The one-dimensional exponential model of [He–H–H–H]⁺

Four electrons on a continuous line repel by w(r) = exp(−r/2), in atomic units. Fixed nuclei of charges 2, 1, 1 and 1 at x = −3.75, −1.75, 1.25 and 3.75 attract each with v(x) = −2 exp(−|x + 3.75|/2) − exp(−|x + 1.75|/2) − exp(−|x − 1.25|/2) − exp(−|x − 3.75|/2). E is the lowest singlet. Nuclear repulsion is not included.

Bounds, including those on v, orbital energies and Onsager's cost, are rounded outwards (lower ones down, upper ones up). Gaps and the percentage recovered come from the printed numbers.

Cutting the line at ±13 with Neumann conditions can only lower E, and v ≥ −0.025 outside. With one, two, three or four electrons out there, their repulsion dropped and the rest bounded as below, the energy is at least −4.295 − 0.025 = −4.320, −3.234 − 2 × 0.025 = −3.284, −1.896 − 3 × 0.025 = −1.971 or −4 × 0.025 = −0.100. So a lower bound for |x| < 13 holds on the whole line, up to −4.320.

At the nuclei, v(−3.75) = −2 − exp(−1) − exp(−2.5) − exp(−3.75) = −2.473, v(−1.75) = −2 exp(−1) − 1 − exp(−1.5) − exp(−2.75) = −2.023, v(1.25) = −2 exp(−2.5) − exp(−1.5) − 1 − exp(−1.25) = −1.674 and v(3.75) = −2 exp(−3.75) − exp(−2.75) − exp(−1.25) − 1 = −1.397. Inside the cuts, orbitals 1 to 5 have energies of at least −1.896, −1.442, −1.238, −0.943, −0.698. Dropping w gives E ≥ −2 × 1.896 − 2 × 1.442 = −6.676.

Onsager: w is positive definite, so the four electrons with countercharges 1.2, 0.8, 0.8 and 0.6 at −3.75, −1.75, 1.25 and 3.75 have energy ≥ 0, self-terms included. In place of their repulsion, v becomes −0.8 exp(−|x + 3.75|/2) − 0.2 exp(−|x + 1.75|/2) − 0.2 exp(−|x − 1.25|/2) − 0.4 exp(−|x − 3.75|/2), at a cost of ½(4 + 1.2² + 0.8² + 0.8² + 0.6²)w(0) + 0.96w(2) + 0.48w(2.5) + 0.64w(3) + 0.96w(5) + 0.48w(5.5) + 0.72w(7.5) ≤ 4.300. The new levels inside the cuts give E ≥ −2 × 0.568 − 2 × 0.345 − 4.300 = −6.126, recovering 32% of w's effect (about 1.74).

A preliminary trial state gives E ≤ −4.93. Bazley's inequality w ≥ P[P(w + c)⁻¹P]⁻¹P − c holds for any projection P and shift c > 0. If P keeps the orbital products with energy under the cutoff −4.93 + 6c, all others stay at or above −4.93, and a finite matrix gives the bound. Projected singly, the pairs in the orbitals (1,1,2,2), even or odd under exchange, would trade means for harmonic means:
pair | number | ⟨w⟩ | 1/⟨1/(w + 0.05)⟩ − 0.05
(1,1) even | 1 | 0.623 | 0.531
(1,2) odd | 3 | 0.366 − 0.085 ≈ 0.281 | 0.199
(1,2) even | 1 | 0.366 + 0.085 ≈ 0.451 | 0.267
(2,2) even | 1 | 0.423 | 0.245
First order is about −6.676 + 0.623 + 3 × 0.281 + 0.451 + 0.423 ≈ −4.336. The cutoff −4.63 keeps 72 singlets and gives −4.965. The best trial state's main configurations in the first eight orbitals have these uncertified weights.
orbitals | energy | in that matrix's lowest state | in the best trial state
(1,1,2,3) | −2 × 1.896 − 1.442 − 1.238 = −6.472 | 0.4209 | 0.4168
(1,1,2,2) | −2 × 1.896 − 2 × 1.442 = −6.676 | 0.2044 | 0.2010
(1,1,2,4) | −2 × 1.896 − 1.442 − 0.943 = −6.177 | 0.1843 | 0.1822
(1,1,3,3) | −2 × 1.896 − 2 × 1.238 = −6.268 | 0.0641 | 0.0659
(1,1,3,4) | −2 × 1.896 − 1.238 − 0.943 = −5.973 | 0.0230 | 0.0235
(1,1,2,5) | −2 × 1.896 − 1.442 − 0.698 = −5.932 | 0.0195 | 0.0191
(1,2,2,3) | −1.896 − 2 × 1.442 − 1.238 = −6.018 | 0.0177 | 0.0145
all others | – | 0.0661 | 0.0770

Rayleigh–Ritz with walls at ±13 gives upper bounds, and gaps are relative to w's effect, 1.74.
c | cutoff | Neumann states | lower | upper | gap | time
0.05 | −4.63 | 72 | −4.965 | −4.935 | 1.7% | 0.10 s
0.15 | −4.03 | 173 | −4.952 | −4.938 | 0.80% | 0.15 s
0.3 | −3.13 | 526 | −4.9463 | −4.9404 | 0.34% | 0.40 s
So −4.9463 ≤ E ≤ −4.9404. The trial state has ⟨Σw⟩ ≈ 1.39 and largest natural occupations 1.975, 1.821, 0.169, 0.025, with 1.511, 0.745, 0.970 and 0.774 electrons nearest to x = −3.75, −1.75, 1.25 and 3.75.

Moving the four nuclei gives:
spacings | nuclear repulsion | that plus E
1, 2, 1.5 | 2.8841 | [−3.3154, −3.3074]
1.5, 2.5, 2 | 2.0748 | [−3.4222, −3.4153]
2, 3, 2.5 | 1.52053 | [−3.4258, −3.4198]
2.5, 3.5, 3 | 1.1305 | [−3.3932, −3.3842]
3.5, 4.5, 4 | 0.6441 | [−3.2999, −3.2907]
So along this path the total has a local minimum between (1, 2, 1.5) and (2.5, 3.5, 3).